How low can the lattice energy of rigid-ion GeNF be, over all crystal structures?

Ions are modelled as classical hard spheres with central point charges: Ge⁴⁺ of radius 0.5 Å, N³⁻ of radius 1.45 Å and F⁻ of radius 1.35 Å. Two ions that don't overlap have the energy Z_i Z_j/r, with r in Å, so the unit is e²/(4πε₀ Å), about 14.4 eV. The radii only define a model, which needn't reproduce a real compound. Bound E₀, the infimum of the Ewald energy per formula unit over all periodic arrangements with the composition GeNF, at any density and with any cell.

Bounds are rounded outwards (lower ones down, upper ones up). Gaps come from the printed bounds.

Onsager spreads each charge over its ion's surface. By Newton's theorem no pair energy changes, and the total with the self-energies Z²/(2R) is a nonnegative field energy. So E₀ ≥ −(16/0.5 + 9/1.45 + 1/1.35)/2 ≈ −(32 + 6.2069 + 0.7407)/2 ≥ −19.48. Shells of like sign may overlap, since that only lowers their repulsion. So the cations' shells can grow by δ if the anions' shrink by δ. The best δ solves 16/(0.5 + δ)² = 9/(1.45 − δ)² + 1/(1.35 − δ)², and δ = 0.58 gives E₀ ≥ −(16/1.08 + 9/0.87 + 1/0.77)/2 ≈ −(14.8148 + 10.3448 + 1.2987)/2 ≥ −13.23.

The contact distances are Ge–Ge 1, Ge–N 1.95, Ge–F 1.85, N–N 2.9, N–F 2.8, F–F 2.7, and the radius ratios are 0.34 and 0.37. Each structure type (or its antitype) below has its free parameters tuned within a range and is shrunk until ions touch. Only the nearest shells are listed.
type | N around Ge | F around Ge | touching, to 0.5% | volume (Å³) | E, at most
PbFCl (c/a = 1.4) | 4 at 2.13, 8 at 4.62 | 1 at 2.49, 4 at 3.19 | N–N, N–F | 48.3 | −9.62
half-Heusler | 4 at 2.42, 12 at 4.64 | 4 at 2.42, 12 at 4.64 | N–F | 43.9 | −8.93
The first is P4/nmm (origin choice 1) with a = 4.101 and c/a = 1.4, Ge at (0, 1/2, 0.1), N at (0, 0, 0), F at (0, 1/2, 0.667).
The PbFCl type lies 3.61 above the better smearing bound. No shells overlap in it, so all of that is field energy.

More generally, replace each pair energy by a smooth h_ij(r) that is no larger beyond contact. If the matrix of Fourier transforms ĥ_ij(k) is positive semidefinite, the sum of h over all pairs and self-pairs is a sum of squares over k, so E₀ ≥ −[h_GeGe(0) + h_NN(0) + h_FF(0)]/2. A semidefinite program takes h_ij as a Gaussian-smoothed pair energy plus a polynomial in r² times a Gaussian, and interval arithmetic verifies it. Its dual is the relaxed optimum, a set of neighbour shells (uncertified, and counted only above 0.02 neighbours) that no crystal need have. Gaps are relative to the best lattice energy found.
method | N touching Ge | F touching Ge | h_GeGe(0), h_NN(0), h_FF(0) | lower bound | gap | seconds (per Gaussian width)
ionic radii | – | – | 32.000, 6.207, 0.741 | −19.48 | 102% | –
shifted radii | – | – | 14.815, 10.345, 1.299 | −13.23 | 38% | –
degree 3 | 4.61 | 1.61 | 10.923, 10.494, 1.317 | −11.37 | 18% | 0.5
degree 7 | 4.14 | 1.46 | 10.792, 10.058, 1.259 | −11.06 | 15% | 0.6
degree 15 | 4.08 | 1.45 | 10.801, 10.005, 1.252 | −11.03 | 15% | 1.2
degree 23 | 4.08 | 1.45 | 10.802, 10.003, 1.252 | −11.03 | 15% | 2.1
So −11.03 ≤ E₀ ≤ −9.62.

nearest shells | relaxed optimum | PbFCl type
Ge around Ge | 11.4 at 3.33, 2.71 at 4.04 | 4 at 3.12, 4 at 4.10
N around Ge | 4.08 at 1.95, 11.8 at 3.72 | 4 at 2.13, 8 at 4.62
F around Ge | 1.45 at 1.85, 4.41 at 3.61 | 1 at 2.49, 4 at 3.19
N around N | 11 at 2.90, 8.97 at 4.34 | 4 at 2.90, 4 at 4.10
F around N | 4.71 at 2.80, 2.77 at 4.23 | 4 at 2.80, 4 at 4.34
F around F | 2.61 at 4.12, 5.57 at 6.08 | 4 at 3.48, 4 at 4.10
Without the hard cores between like charges, the bound falls to −11.82, and the optimum has N–N pairs at 2.29 and N–F pairs at 2.15.